Electrons at fillings 1/4, 3/8 and 3/5 of graphene's N = 2 Landau level, above a metal gate

Spin-polarized electrons on the infinite plane are confined to graphene's N = 2 Landau level, with ν particles per flux quantum. Lengths are in magnetic lengths ℓ, and energies in e²/ℓ. A metal plane at distance 1 gives each charge an opposite image. The pair potential is v(r) = 1/r − 1/√(r² + 4), with transform v̂(k) = 2π(1 − exp(−2k))/k. The level's form factor is F = 1 − (3/4)x + (1/16)x², with x = k². We bound ε, the least interaction energy per particle less the uniform mean field, in this projected model.

Bounds are rounded outwards: lower ones and their terms down, and upper ones (the trial states' energies) up. Gaps and percentages come from the printed numbers.

The guiding centres Rⱼ have a structure factor s = ⟨|Σⱼ exp(ik·Rⱼ)|²⟩/N ≥ 0, averaged over angles and without the mean density's peak. Write x = k² and [f] = ∫s f exp(−x/2) dx. A particle has on average aₘ = 2ν − 2(−1)ᵐ + [Lₘ] ≥ 0 partners of relative angular momentum m, with Laguerre's Lₘ(x). The statistics make aₘ = 0 for even m. Pairs of holes can't be negative in number either, so aₘ ≥ 8 − 4/ν for odd m. With U = (1 − (3/4)x + (1/16)x²)² v̂/(4π), ε = ε₀ + [U]/2, where ε₀ = −½∫U exp(−x/2) dx = −0.19410, rounded down. Since s ≥ 0, any W ≤ U has [W] ≤ [U]. A certificate is a W whose moment the constraints bound from below. Interval arithmetic proves each inequality for all x > 0.

Those are the pair constraints. For three-fermion operators O, ⟨O†O + OO†⟩ ≥ 0 gives matrix conditions on the same unknowns. T2 is for a pair with odd m and a hole with angular momentum j about it, up to some m + j. Its diagonal is aₘ/4 + [ψ] ≥ 1, where ψ = 2(i!/(i + l)!) xˡ Lᵢ⁽ˡ⁾(x)² exp(−x/2), i = min(m, j) and l = |m − j|. T1 is for three particles, up to some total angular momentum, and starts with 3a₁ + a₃ ≥ 16 − 16/(3ν).

ν = 1/4.
W = 0.0705L₀ + 0.046L₂ + 0.0411L₃ + 0.0213L₄ + 0.0032L₅ = 0.1821 − 0.3165x + 0.3291x²/2 − 0.1583x³/6 + 0.0373x⁴/24 − 0.0032x⁵/120 ≤ U

x | 0.5 | 1 | 1.8 | 4 | 6.5 | 10 | 15.3
U | 0.2196 | 0.0422 | 0.0076 | 0.2454 | 0.2970 | 0.0099 | 2.207
W | 0.0618 | 0.0053 | 0.0075 | 0.2309 | 0.2964 | −0.0362 | 2.173

So [W] = 0.187 − 0.3642ν + 0.0411a₃ + 0.0032a₅, and ε ≥ −0.19410 + 0.04797 = −0.14613.

ν = 3/8.
W = 0.0672L₀ + 0.0437L₂ + 0.038L₃ + 0.0192L₄ + 0.0023L₅ = 0.1704 − 0.2897x + 0.2959x²/2 − 0.1378x³/6 + 0.0307x⁴/24 − 0.0023x⁵/120 ≤ U

x | 0.5 | 1 | 1.7 | 4 | 7.5 | 10 | 17.5
U | 0.2196 | 0.0422 | 0.0032 | 0.2454 | 0.2238 | 0.0099 | 5.881
W | 0.0597 | 0.0069 | 0.0031 | 0.2168 | 0.2233 | −0.0233 | 5.837

So [W] = 0.1796 − 0.3408ν + 0.038a₃ + 0.0023a₅, and ε ≥ −0.19410 + 0.02590 = −0.16820.

ν = 3/5.
W = 0.0659L₀ + 0.0429L₂ + 0.037L₃ + 0.0186L₄ + 0.0021L₅ = 0.1665 − 0.2817x + 0.2865x²/2 − 0.1324x³/6 + 0.0291x⁴/24 − 0.0021x⁵/120 ≤ U

x | 0.5 | 1 | 1.7 | 4 | 7.7 | 10 | 18.3
U | 0.2196 | 0.0422 | 0.0032 | 0.2454 | 0.2053 | 0.0099 | 7.868
W | 0.0588 | 0.0072 | 0.0031 | 0.2119 | 0.2052 | −0.0172 | 7.816

So [W] ≥ 0.02893 + 0.037(a₃ − 4/3) + 0.0021(a₅ − 4/3), and ε ≥ −0.19410 + 0.01446 = −0.17964.

Upper bounds come from Hartree–Fock states. Uniform occupation gives νε₀, and each density wave adds its direct energy less its exchange. Two crystals that converged poorly are left out.

State | ν = 1/4 | ν = 3/8 | ν = 3/5
uniform occupation | −0.0485 | −0.0727 | −0.1164
stripes | −0.1086 (period 5.3) | −0.1303 (period 5.5) | −0.1541 (period 5.5)
triangular Wigner crystal | −0.1175 | −0.1124 | −0.1399 (of holes)
triangular crystal of 2-particle bubbles | −0.1131 | −0.1375 | −0.1571 (of holes)
triangular crystal of 3-particle bubbles | – | −0.1250 | −0.1516 (of holes)
triangular crystal of 4-particle bubbles | – | −0.1040 | −0.1399 (of holes)

Optimized lower bounds follow, first from the pair constraints up to a given m, and last with one group of them left out.

Constraints | ν = 1/4 | ν = 3/8 | ν = 3/5 | Time
s ≥ 0 alone | −0.1941 | −0.1941 | −0.1941 | –
m ≤ 1 | −0.1941 | −0.1941 | −0.1941 | 0.04 s
m ≤ 3 | −0.1759 | −0.1862 | −0.1900 | 0.07 s
m ≤ 5 | −0.1460 | −0.1681 | −0.1796 | 0.06 s
m ≤ 7 | −0.1460 | −0.1670 | −0.1786 | 0.07 s
m ≤ 11 | −0.1456 | −0.1667 | −0.1785 | 0.09 s
m ≤ 15 | −0.1451 | −0.1664 | −0.1782 | 0.1 s
m ≤ 19 | −0.1450 | −0.1662 | −0.1781 | 0.1 s
pairs and T1 to 15 | −0.1450 | −0.1658 | −0.1770 | 0.3 s
pairs and T2 to 4 | −0.1450 | −0.1661 | −0.1781 | 0.2 s
pairs and T2 to 10 | −0.1425 | −0.1607 | −0.1736 | 0.5 s
pairs and T1 to 15 and T2 to 16 | −0.1379 | −0.1585 | −0.1716 | 1.5 s
m ≤ 19 without the statistics' zeros | −0.1453 | −0.1679 | −0.1795 | –
m ≤ 19 without aₘ ≥ 0 | −0.1920 | −0.1923 | −0.1781 | –
m ≤ 19 without hole pairs | – | – | −0.1929 | –

With gaps relative to the best trial state's gain over uniform occupation:
At ν = 1/4, −0.1379 ≤ ε ≤ −0.1175 (30%); T1 and T2 close 26% of the gap that pairs leave.
At ν = 3/8, −0.1585 ≤ ε ≤ −0.1375 (32%); T1 and T2 close 27% of the gap that pairs leave.
At ν = 3/5, −0.1716 ≤ ε ≤ −0.1571 (36%); T1 and T2 close 31% of the gap that pairs leave.

The first amplitudes at the relaxations' optima are uncertified, and 0 means under 0.0005.

m | 1 | 3 | 5 | 7
pseudopotential Vₘ | 0.124 | 0.113 | 0.0429 | 0.0215
ν = 1/4: aₘ with pair constraints | 0.11 | 0 | 0 | 5.50
with T1 and T2 | 0.24 | 0 | 1.03 | 1.50
in the best trial state | 0.07 | 0.53 | 1.43 | 1.78
ν = 3/8: aₘ with pair constraints | 1.06 | 0 | 0.86 | 5.26
with T1 and T2 | 1.09 | 0 | 2.31 | 1.64
in the best trial state | 1.09 | 0.66 | 1.48 | 1.92
ν = 3/5: aₘ with pair constraints | 2.14 | 1.33 | 2.17 | 4.71
with T1 and T2 | 2.15 | 1.40 | 3.05 | 2.29
in the best trial state | 2.09 | 1.90 | 2.45 | 2.71